Lattice gas on the breathing pyrochlore lattice, with V₁, V₂ and V₃

The infinite breathing pyrochlore lattice has sites (0,0,0), (2,2,0), (2,0,2), (0,2,2), repeated with periods (5,5,0), (5,0,5) and (0,5,5), with metric R² = x² + y² + z². Each site has an occupation n = 0 or 1, and H = Σ V nᵢnⱼ, counting each pair once, with couplings labelled by symmetry class.

class | R² | example | pairs per site
1 | 8 | (0,0,0) to (2,2,0) | 3/2
2 | 18 | (−3,−3,0) to (0,0,0) | 3/2
3 | 38 | (0,0,0) to (5,−3,2) | 6

Bound the least energy per site E₀ at each density θ from 0 to 1/3, for (V₁, V₂, V₃) = (10, −8, 9).

With spatial averages θ = ⟨n⟩ and P = ⟨nᵢnⱼ⟩, the energy per site is E = (3/2)V₁P₁ + (3/2)V₂P₂ + 6V₃P₃. An inequality that holds in every state of a small cluster can be averaged over all the cluster's symmetry images. That makes it a linear constraint on these moments in any configuration, periodic or not. Below, a, b, c, … are the values on a cluster's sites, in order, and brackets give the classes of their pairs. Coexisting domains of two structures attain the chord between their points (θ, E). Kanamori's method proves a chord to be E₀ by writing E minus the chord as a sum of nonnegative terms.

For (10, −8, 9), E = 15P₁ − 12P₂ + 54P₃. A search of periodic cells suggests these structures, with moments (θ, P₁, P₂, P₃):
I: the empty lattice; (0, 0, 0, 0); E = 0
II: particles only at (0,−3,−3), (−3,0,−3), (−3,−3,0), (0,0,0), with periods (10,0,0), (0,10,0), (0,0,10) (16-site cell, space group P-43m); (1/4, 0, 1/4, 0); E = −3
III: particles only at (0,2,−8), (−3,2,−5), (0,5,−5), (−3,−3,0), (0,0,0), (2,2,0), (5,5,0), (0,−3,7), (−3,0,7), (5,2,7), (2,5,7), (2,0,12), with periods (10,0,0), (0,10,0), (5,5,20) (32-site cell, space group I-42m); (3/8, 1/12, 5/24, 1/24); E = 1

On the pair a (−3,−3,0), b (0,0,0) [in class 2], L₁ = ⟨a(1−b)⟩ = θ − P₂ ≥ 0.
Chord I–II is exact, as E + 12θ = 12L₁ + 15P₁ + 54P₃ ≥ 0.
On the equilateral triangle a (−5,2,−3), b (0,0,0), c (−3,5,2) [all pairs in class 3], the integer N = a+b+c has ⟨N⟩ = 3θ and ⟨N²⟩ = 3θ + 6P₃, so (N−1)(N−2) ≥ 0 gives L₂ = 1 − 3θ + 3P₃ ≥ 0.
On the tetrahedron a (0,0,0), b (5,5,0), c (2,0,2), d (−3,2,5) [ac in class 1; ad, bc, cd in 3; ab in a further class 4′, with R² = 50; bd in a further class 8, with R² = 98], N = a+b+c+d has ⟨N⟩ = 4θ and ⟨N²⟩ = 4θ + 2P₁ + 6P₃ + 2P₄′ + 2P₈, so (N−1)(N−2) ≥ 0 gives 1 − 4θ + P₁ + 3P₃ + P₄′ + P₈ ≥ 0. On a (5,0,−5), b (0,−3,−3), c (−3,−3,0), d (2,2,0) [bc in 2; ab, ad, bd in 3; cd in 4′; ac in 8], N = a+b−c+d has ⟨N⟩ = 2θ and ⟨N²⟩ = 4θ − 2P₂ + 6P₃ − 2P₄′ − 2P₈, so N(N−1) ≥ 0 gives θ − P₂ + 3P₃ − P₄′ − P₈ ≥ 0. Adding these two cancels P₄′ and P₈ and leaves L₃ = 1 − 3θ + P₁ − P₂ + 6P₃ ≥ 0.
On a (−5,0,−5), b (−3,2,−5), c (−3,0,−3), d (−5,2,−3), e (−3,−3,0), f (0,0,0), g (−8,2,0), k (2,2,0), l (−5,5,0), m (−3,7,0), o (−5,−3,2), p (−8,0,2), r (2,0,2), s (0,2,2), t (−3,5,2), u (−5,7,2), v (−5,0,5), w (−3,2,5), add these lines, whose means follow the arrows:
  −4(a + b + c + d + f + k + l + m + r + s + t + u) → −48θ
  4(ab + kr + mu) + 2(ac + ad + bc + bd + fk + fr + ks + lm + lu + mt + rs + tu) − 2(cd + fs + lt) − 4(eo + gp + vw) → 18P₁
  −2(op + ov + pv) − 3(ce + dg + ef + gl + sw + tw) → −24P₂
  4(cl + cs + df + dt + ft + ls) + 3(co + dp + fo + lp + sv + tv) + 2(ae + ag + bf + bl + cg + ck + de + dm + ep + er + es + ev + fw + go + gt + gu + gv + kt + lw + ms + ow + pw + rw + uw) → 90P₃
Over 2¹⁸ states the least sum is −18, so L₄ = 3 − 8θ + 3P₁ − 4P₂ + 15P₃ ≥ 0.
On a cluster of 18 sites, optimized weights (not listed), checked on all 2¹⁸ states, give L₅ = 11 − 33θ + 18P₁ − 11P₂ + 52P₃ ≥ 0.
Chord II–III is not proved: E − (32θ − 232/21) = (4/21)L₂ + (45/49)L₃ + (8/7)L₄ + (29/49)L₅ ≥ 0 falls 1/21 short.

A linear program at fixed θ also bounds E₀, starting from the range that the one-site moment leaves each term alone (Fréchet's inequalities). At the θ of II these already give E₀ ≥ −3, which it attains. The L add nothing there.

The searches whose results were kept took 1 s.